Spin conditions in density-matrix bounds: the methylenecyclopropene radical cation (C₄H₄⁺), (7e, 8o)

The model geometry is planar C2v, with these bond lengths in Å: C1–C2 1.41; C2–C3, C2–C4 1.39; C3–C4 1.36; C1–H1, C1–H2 1.09; C3–H3, C4–H4 1.09. Angles: H1–C1–C2 120°, H3–C3–C2 150°. H is the Coulomb Hamiltonian of 7 electrons in the 8 natural orbitals of a ²B₁ CASSCF/def2-SVP solution, with 10 inner orbitals (6 a₁, 4 b₂) kept full. This finite model is defined by its integrals in double precision, and its lower bounds say nothing about the continuum.

Orbitals (C2v labels; main atomic weights):
1 (a₁): σ(C1–C2); C1 2p 35%, C2 2p 30%, C2 2s 21%
2 (a₁): σ(C3–C4); C3/C4 2p 81%, C3/C4 2s 12%
3 (b₁): π(C–C); C3/C4 2p 64%, C2 2p 33%
4 (b₁): mixed π; C1 2p 75%, C3/C4 2p 15%
5 (a₂): π*(C3–C4); C3/C4 2p 99%
6 (b₁): π*(C–C); C2 2p 57%, C1 2p 22%
7 (b₂): σ*(C3–C4); C3/C4 2p 62%, C3/C4 2s 30%
8 (a₁): σ*(C1–C2); C1 2p 31%, C2 2s 26%, C1 2s 20%

The determinant Φ with occupations |22210000⟩ and unpaired spins up lies at −153.3173 hartree. E is H's lowest doublet eigenvalue, in millihartree (mEh) from there, and −E will be called the correlation energy. How much does each way of imposing the spin tighten the lower bound, and can the bounds order the doublet and the quartet of this H?

Energy bounds are rounded outwards (lower ones down, upper ones up). The gaps and percentages that follow come from the printed numbers.

⟨H⟩ is linear in the one- and two-electron density matrices (the moments), so its minimum under conditions that every state obeys is a lower bound, here certified in interval arithmetic. The minimizing moments are called the optimum. With annihilators a, occupations n = a†a and their total N, ⟨B†B⟩ ≥ 0 for any linear combination B of monomials aa (D), a†a† (Q) or a†a (G). For aaa (T1) or a†aa (T2), the three-electron terms cancel in ⟨B†B + BB†⟩ ≥ 0. T2′ is ⟨B†B + CC†⟩ ≥ 0, where C is of type a†aa and B adds single annihilators to it.

Full CI (602 ²B₁ functions) gives a state Ψ with the leading weights |22210000⟩ 0.949, |22012000⟩ 0.0086, |21111010⟩ 0.0086, |20210020⟩ 0.0054, |22010200⟩ 0.0050, |02210002⟩ 0.0038 and occupations 1.983, 1.976, 1.950, 0.994, 0.034, 0.023, 0.023, 0.017. Ψ proves E ≤ −78.837 and is numerically exact, so a lower bound's gap to that is its own slack. The lowest quartet (⁴A₂, led by |22111000⟩ 0.969, |20111020⟩ 0.0064) is at most 251.287 and the lowest sextet (⁶B₂, led by |21111100⟩ 0.971, |12111100⟩ 0.017) is at most 649.1.

With only ⟨X(N − 7)⟩ = 0, for X = 1 or a†a, every spin is admitted. ⟨X(S_z − 1/2)⟩ = 0 admits every S ≥ 1/2. ⟨S²⟩ = 3/4 can also be put on spin-averaged moments. One can also fix ⟨S²⟩ together with any S_z of the doublet. In the top component, S_z = 1/2, which is Ψ's and has 4 ↑ and 3 ↓ electrons, ⟨S₋S₊⟩ = 3/4 − 1/2×3/2 = 0, so ⟨XS₊⟩ = 0 as well.

Lower bounds on E, with gaps over the correlation energy (– was not run):
imposed | moments | DQG | DQG+T1 | DQG+T1+T2′ | seconds | ⟨S²⟩ at DQG
no spin | 334 | −97.98 (24%) | −87.54 (11%) | −79.675 (1.1%) | 0.3/0.6/3.3 | 0.67
S², averaged | 334 | −97.29 (23%) | −86.54 (9.8%) | −79.672 (1.1%) | 0.3/0.6/3.0 | 0.75
S_z = 1/2 alone | 840 | −90.12 (14%) | −82.34 (4.4%) | – | 1/1.8 | 0.76
S², S_z = 1/2, S₊ | 840 | −89.69 (14%) | −82.15 (4.2%) | −79.126 (0.37%) | 0.8/2.0/13 | 0.75

The top component closes 41% of the averaged DQG gap.

With S_z = 1/2 alone, the DQG optimum breaks ⟨XS₊⟩ = 0 for X = a†₄↓a₄↑.
term of XS₊ | Ψ | that optimum
a†₁↑a†₄↓a₄↑a₁↓ | 0.000 | 0.000
a†₂↑a†₄↓a₄↑a₂↓ | 0.000 | 0.001
a†₃↑a†₄↓a₄↑a₃↓ | −0.002 | −0.001
n₄↓ − n₄↑n₄↓ | 0.003 | 0.012
a†₄↓a†₅↑a₅↓a₄↑ | 0.000 | 0.001
a†₄↓a†₆↑a₆↓a₄↑ | −0.001 | −0.002
a†₄↓a†₇↑a₇↓a₄↑ | 0.000 | −0.001
a†₄↓a†₈↑a₈↓a₄↑ | 0.000 | 0.000
sum | 0.000 | 0.010

Even in the top component, the DQG optimum violates T1, for example on orbitals 1 [σ(C1–C2)], 3 [π(C–C)] and 6 [π*(C–C)]. For B = a₆↑a₃↓a₁↓ (braces are anticommutators), {B†, B} = n₁↓n₃↓n₆↑ + (1−n₁↓)(1−n₃↓)(1−n₆↑) = 1 − n₁↓ − n₃↓ − n₆↑ + n₁↓n₃↓ + n₁↓n₆↑ + n₃↓n₆↑ has the mean 0.003 in Ψ, but −0.002 in that optimum. Alone, this inequality gives E ≥ −89.64, closing 0.5% of the gap.

There too, the DQG optimum violates T2, for example on orbitals 2 [σ(C3–C4)] and 3 [π(C–C)]. For B = a†₃↑a₃↓a₂↓, {B†, B} = n₂↓(1−n₃↑)n₃↓ + (1−n₂↓)n₃↑(1−n₃↓) = n₃↑ − n₂↓n₃↑ + n₂↓n₃↓ − n₃↑n₃↓ has the mean 0.005 in Ψ, but −0.002 in that optimum. Alone, this inequality gives E ≥ −89.67, closing 0.2% of the gap.

With averaged moments, the DQG optimum violates T1, for example on orbitals 2 [σ(C3–C4)], 5 [π*(C3–C4)] and 7 [σ*(C3–C4)]. Take B₁ = a₇↑a₅↑a₂↓ and B₂ = a₇↑a₅↓a₂↑.
rounded mean of | averaged Ψ | DQG
{B₁†, B₁} = n₂↓n₅↑n₇↑ + (1−n₂↓)(1−n₅↑)(1−n₇↑) = 1 − n₂↓ − n₅↑ − n₇↑ + n₂↓n₅↑ + n₂↓n₇↑ + n₅↑n₇↑ | 0.004 | 0.000
{B₂†, B₂} = n₂↑n₅↓n₇↑ + (1−n₂↑)(1−n₅↓)(1−n₇↑) | 0.002 | −0.001
{B₁†, B₂} = [n₇↑ + (1−n₇↑)]a†₂↓a†₅↑a₅↓a₂↑ = a†₂↓a†₅↑a₅↓a₂↑ | 0.001 | 0.004
The last column's −0.001 for B₂ is already impossible, and the cross term makes it worse. For B = B₁ − B₂, ⟨B†B + BB†⟩ = 0.000 − 0.001 − 2×0.004 = −0.009, against 0.004 in the averaged Ψ.

The quartet is bounded with averaged moments and ⟨S²⟩ = 15/4. With the top component's bounds and the two trial energies, that encloses its height above the doublet.
conditions | quartet ≥ | at least | at most
DQG | 141.2 | 141.2 − (−78.837) = 220.037 | 251.287 − (−89.69) = 340.977
DQG+T1 | 177.9 | 177.9 − (−78.837) = 256.737 | 251.287 − (−82.15) = 333.437
DQG+T1+T2′ | 186.5 | 186.5 − (−78.837) = 265.337 | 251.287 − (−79.126) = 330.413
DQG proves that the doublet is the lower of the two in these orbitals, and the last rung pins the splitting to a width of 65.076, or 20% of the trial energies' difference.